Random isotopes in a harmonic fluorite lattice AB₂: the zero-point energy

Atoms of mass 1 (A) and 1/2 (B) on an infinite fluorite lattice AB₂ move in three dimensions. A spring along the unit vector d costs ½K(d·(x_i − x_j))², with K = 2 to first neighbours (8/3 springs per atom) and K = 1 to second neighbours (B–B only, 2 springs per atom). Independently, with probability 1/5, each B atom has its mass multiplied by 9.
Bound the quantum ground-state energy per atom, e, with ħ = 1.

Bounds and ranges, including those in percent, are rounded outwards (lower ends down, upper ends up). Gaps and other percentages come from the printed bounds.

Let ξ = 1 or 1/9 be the factor on a B atom's inverse mass, so that ξ_k = ⟨ξᵏ⟩ = 37/45, 65/81, 2917/3645, 5249/6561. With D the force-constant matrix in mass-weighted coordinates, e = ½ tr √D per atom. This is 3.99279 to 3.99434 if every ξ = 1, and 2.06551 to 2.06647 if every ξ = 1/9. It is jointly concave in the ξ's and, as a trace norm, jointly convex in their square roots. By Jensen's inequality, the uniform crystal with ξ = 37/45 gives e ≤ 3.7206, and that with ξ = 169/225 = ⟨√ξ⟩² gives e ≥ 3.6018. With Φ the force constants, D has the spectrum of D′ = √Φ M⁻¹ √Φ, which is linear in the ξ's. Raising one ξ lowers D′^(−1/2), and with it the slope of e in any other, so e is also concave in the probability. Two pure domains thus give e ≥ 4/5 × 3.99279 + 1/5 × 2.06551 ≥ 3.6073.

At most μ₀ = 3 modes per atom can have ω > 0. The moments μ_k = tr Dᵏ per atom are sums over closed walks on the atoms. Staying has the matrix weight Σ K ddᵀ/m, and stepping along a spring −K ddᵀ/m. Using one B atom j times brings a factor ξ_j:
μ₁ = 16/3 + (56/3)ξ₁ = 2792/135
μ₂ = 256/9 + (128/3)ξ₁ + (1568/9)ξ₂ + 16ξ₁² = 3902896/18225
μ₃ = 4096/27 + (1024/3)ξ₁ + (1792/3)ξ₂ + (128/3)ξ₁² + (43904/27)ξ₃ + 448ξ₁ξ₂ ≈ 2537.441
μ₄ = 65536/81 + (65536/27)ξ₁ + (126976/27)ξ₂ + (71680/81)ξ₁² + (200704/27)ξ₃ + (47104/27)ξ₁ξ₂ + (1229312/81)ξ₄ + (50176/9)ξ₁ξ₃ + (25664/9)ξ₂² + 128ξ₁²ξ₂ ≈ 31992.86

Now 2e sums ω over the modes, and μ_k sums ω²ᵏ. By Hölder's inequality, e ≤ ½√(μ₀μ₁) ≤ 3.9385 and e ≥ ½√(μ₁³/μ₂) ≥ 3.2135. Polynomials that are nonnegative for ω ≥ 0 and have no odd power beyond ω, summed over the modes, do better:
(ω − 1.5)²(ω − 3.5)²(ω² + 10ω + 30.25) = ω⁶ − 34.25ω⁴ + 576.4375ω² − 1312.5ω + 833.765625 ≥ 0, so 2625e ≤ 833.765625μ₀ + 576.4375μ₁ − 34.25μ₂ + μ₃, or e ≤ 3.6670.
ω(ω − 3)⁴(ω³ + 12ω² + 52.2ω + 86.4) = ω⁸ − 37.8ω⁶ + 567ω⁴ − 5103ω² + 6998.4ω ≥ 0, so 13996.8e ≥ 5103μ₁ − 567μ₂ + 37.8μ₃ − μ₄, or e ≥ 3.4319.

Such polynomials with n double roots need the moments up to μ_2n, and the best roots are Gauss nodes. The moments are exact, from an expansion in the fluctuations of ξ with the listed number of terms.
n | μ_2n/μ_(2n−1) | terms | e ≥ | e ≤ | gap/upper bound | seconds from n − 1 to n
2 | 12.6 | 3136 | 3.478 | 3.667 | 5.2% | 0.02
3 | 13.4 | 25904 | 3.553 | 3.630 | 2.1% | 0.09
4 | 13.8 | 188544 | 3.580 | 3.619 | 1.1% | 0.7
5 | 14.1 | 1321936 | 3.5948 | 3.6148 | 0.55% | 6
The moments haven't caught up with the lower bound from uniform crystals, and 3.6073 ≤ e ≤ 3.6148.

The random mixture lies at most 0.21% above two pure domains. At other probabilities, with n = 4 or the domains for the lower bound:
probability | μ₁ | μ₂ | e ≥ | e ≤ | excess over domains
0.1 | 3016/135 | 237.62 | 3.8000 (domains) | 3.8090 | at most 0.24%
0.25 | 536/27 | 202.51 | 3.5109 (domains) | 3.5234 | at most 0.36%
0.5 | 424/27 | 145.27 | 3.0291 (domains) | 3.0433 | at most 0.47%
0.75 | 104/9 | 21776/243 | 2.5473 (domains) | 2.5611 | at most 0.55%
0.9 | 136/15 | 56.976 | 2.2582 (domains) | 2.2705 | at most 0.55%